The best shape of cluster for the Hubbard model on the two-leg ladder at n = 1

Spin-½ electrons move on an infinite one-dimensional lattice with sites A and B in each cell. Each cell's bonds, with the far end's cell offset in brackets, are of two types:
  α (legs): A–A(1), B–B(1)
  β (rungs): A–B
Each site has three bonds.

  H = −Σ_bonds t T_ij + Σ_sites (U/2) q_i²,

with T_ij = Σ_σ (c†_iσ c_jσ + h.c.) and q_i = n_i − 1. Here t = 1 and U = 3. There is n = 1 electron per site, and e is the ground-state energy per site.

Which of these clusters of six sites gives the highest lower bound on e? Sites are named by position, so B1 is site B of cell 1.
  (a) A0 B0 A1 A2 A3 A4
  (b) A0 A1 B1 B2 B3 B4
  (c) A0 A1 A2 B2 A3 A4
  (d) A0 A1 A2 B2 B3 B4
  (e) A0 B0 A1 A2 B2 A3
  (f) A0 B0 A1 A2 B2 B3
  (g) A0 A1 B1 A2 B2 A3
  (h) A0 A1 B1 A2 B2 B3
  (i) A0 B0 A1 B1 A2 B2

Bounds are rounded outwards (lower ones down, upper ones up), and a tiny safety margin can shift even round values. Gaps come from the printed numbers.

Averaging a ground state over the lattice's symmetries keeps its energy and gives equivalent terms equal means. All sites are equivalent. So if a cluster operator h has the same total coefficient, for each type of term, as one cell of H, then 2e = ⟨h⟩, which is at least the lowest level λ of h over all sectors of particle number and Sᶻ. Particle–hole symmetry makes a chemical potential unnecessary. A cluster's means refer to the lowest state of h, or to a mixture if there are several. A cell has two α bonds and one β bond, so with the sites numbered as listed, equal weights are:
cluster | bonds | shape | weight of a bond (α, β) | of a site
(a) | α 13 34 45 56, β 12 | path | 1/2, 1 | 1/3
(b) | α 12 34 45 56, β 23 | path | 1/2, 1 | 1/3
(c) | α 12 23 35 56, β 34 | tree | 1/2, 1 | 1/3
(d) | α 12 23 45 56, β 34 | path | 1/2, 1 | 1/3
(e) | α 13 34 46, β 12 45 | tree | 2/3, 1/2 | 1/3
(f) | α 13 34 56, β 12 45 | path | 2/3, 1/2 | 1/3
(g) | α 12 24 35 46, β 23 45 | 4-ring, two dangling sites | 1/2, 1/2 | 1/3
(h) | α 12 24 35 56, β 23 45 | 4-ring, two dangling sites | 1/2, 1/2 | 1/3
(i) | α 13 24 35 46, β 12 34 56 | two 4-rings | 1/2, 1/3 | 1/3

Upper bounds come from trial states. Uncorrelated sites, filled at random so as to minimize just the on-site terms, have energy 0. A Hartree–Fock state in a doubled cell (local spins up to 0.31, hardly any net spin) gives e ≤ −0.7658. Matrix-product states of bond dimension 16, 40 and 100 give e ≤ −0.8006, −0.8267 and −0.8332. A gap is the distance from a lower bound to −0.8332, relative to the energy 0.8332 gained over the uncorrelated sites.

N lists the particle numbers in one optimal mixture, with uncertified probabilities.
cluster | equal weights | optimized weights | gap | N | seconds
(a) | −1.5756 | −1.3966 | 68% | 5 (0.08), 6 (0.84), 7 (0.08) | 0.6
(b) | −1.4539 | −1.3533 | 62% | 5 (0.017), 6 (0.966), 7 (0.017) | 0.5
(c) | −1.5414 | −1.1354 | 36% | 5 (0.17), 6 (0.66), 7 (0.17) | 0.5
(d) | −1.5492 | −1.3525 | 62% | 6 | 0.3
(e) | −1.3115 | −1.1364 | 36% | 5 (0.08), 6 (0.85), 7 (0.07) | 1
(f) | −1.4822 | −1.3525 | 62% | 6 | 0.5
(g) | −1.1941 | −1.0464 | 26% | 6 | 0.4
(h) | −1.0998 | −1.0038 | 20% | 6 | 0.4
(i) | −1.1265 | −1.0463 | 26% | 6 | 0.3

Cluster (h) is best either way. More bonds do not settle it: (i) has 7, against 6 in (h). Reweighting helps (c) most, by 0.4060.

The weights of (a) round to
  h = −1.16 T_13 − 0.53 T_34 − 0.29 T_45 − 0.02 T_56 − T_12 + 1.55 q_1² + 0.24 q_2² + 0.74 q_3² + 0.44 q_4² + 0.05 q_5² − 0.02 q_6².
With 0, 1, 2, … electrons the lowest levels are about 3.00, 0.31, −1.54, −2.24, −2.74, −2.798, −2.792, −2.798, −2.74, −2.24, −1.54, 0.31, 3.00. The proved minimum gives e ≥ −2.7976/2 = −1.3988. A separate certificate, not shown, has less rounded coefficients, and its own minimum over all particle numbers gives −1.3966.

The weights of (i) round to
  h = −2(T_13 + T_24 + T_35 + T_46)/4 − 0.31(T_12 + T_56)/2 − 0.69 T_34 + 0.85(q_1² + q_2² + q_5² + q_6²)/4 + 2.15(q_3² + q_4²)/2.
The levels are about 3.00, 0.94, −0.63, −1.19, −1.64, −1.91, −2.092, −1.91, −1.64, −1.19, −0.63, 0.94, 3.00. The proved minimum gives e ≥ −2.0925/2 ≥ −1.0463.

For (h), h is the sum over rows of the coefficient times the average of the operators.
operators | equal share | mean at equal shares (uncertified) | optimized coefficient, rounded
T_ij on α bonds, total −2:
  T_12, T_56 | 1/2 | 1.35 | −0.74
  T_24, T_35 | 1/2 | 0.84 | −1.26
q_i², total 3:
  q_1², q_6² | 1/3 | 0.24 | 0.01
  q_2², q_5² | 1/3 | 0.37 | 2.56
  q_3², q_4² | 1/3 | 0.23 | 0.43
The terms that leave no choice add −(T_23 + T_45)/2.
The levels are about 3.00, 0.96, −0.80, −1.55, −1.91, −1.996, −2.007, −1.996, −1.91, −1.55, −0.80, 0.96, 3.00. The proved minimum gives e ≥ −2.0075/2 ≥ −1.0038. Equal weights let ⟨T_12⟩ exceed ⟨T_24⟩ by 0.51, and the optimum brings both to about 1.14.

The gap 0.1706 of (h) splits among the terms of H by the difference of their uncertified means:
term | coefficient per site | mean in the bound | in the best trial state | part of the gap
T_ij on α bonds | −1 | 1.1403 | 0.9399 | 0.2004
T_ij on β bonds | −0.5 | 0.6134 | 0.6425 | −0.0146
q_i² | 1.5 | 0.2955 | 0.2853 | −0.0153
These approximate parts add up to 0.1705.

Two shapes can share H, each adding its own λ. Pairing (h) with (a), (b), (c), (d), (e), (f), (g) or (i) gains nothing at this precision.

Result: −1.0038 ≤ e ≤ −0.8332, a gap of 20%. The lower bound comes from cluster (h), as worked above. The best mean-field energy found, −0.7658, is too high by 0.0674 to 0.2380.

With U set to zero, the optimized bounds become (a) −2.0360, (b) −2.0001, (c) −1.7321, (d) −2.0001, (e) −1.7321, (f) −2.0001, (g) −1.6667, (h) −1.5812 and (i) −1.6667, so the lead is unchanged.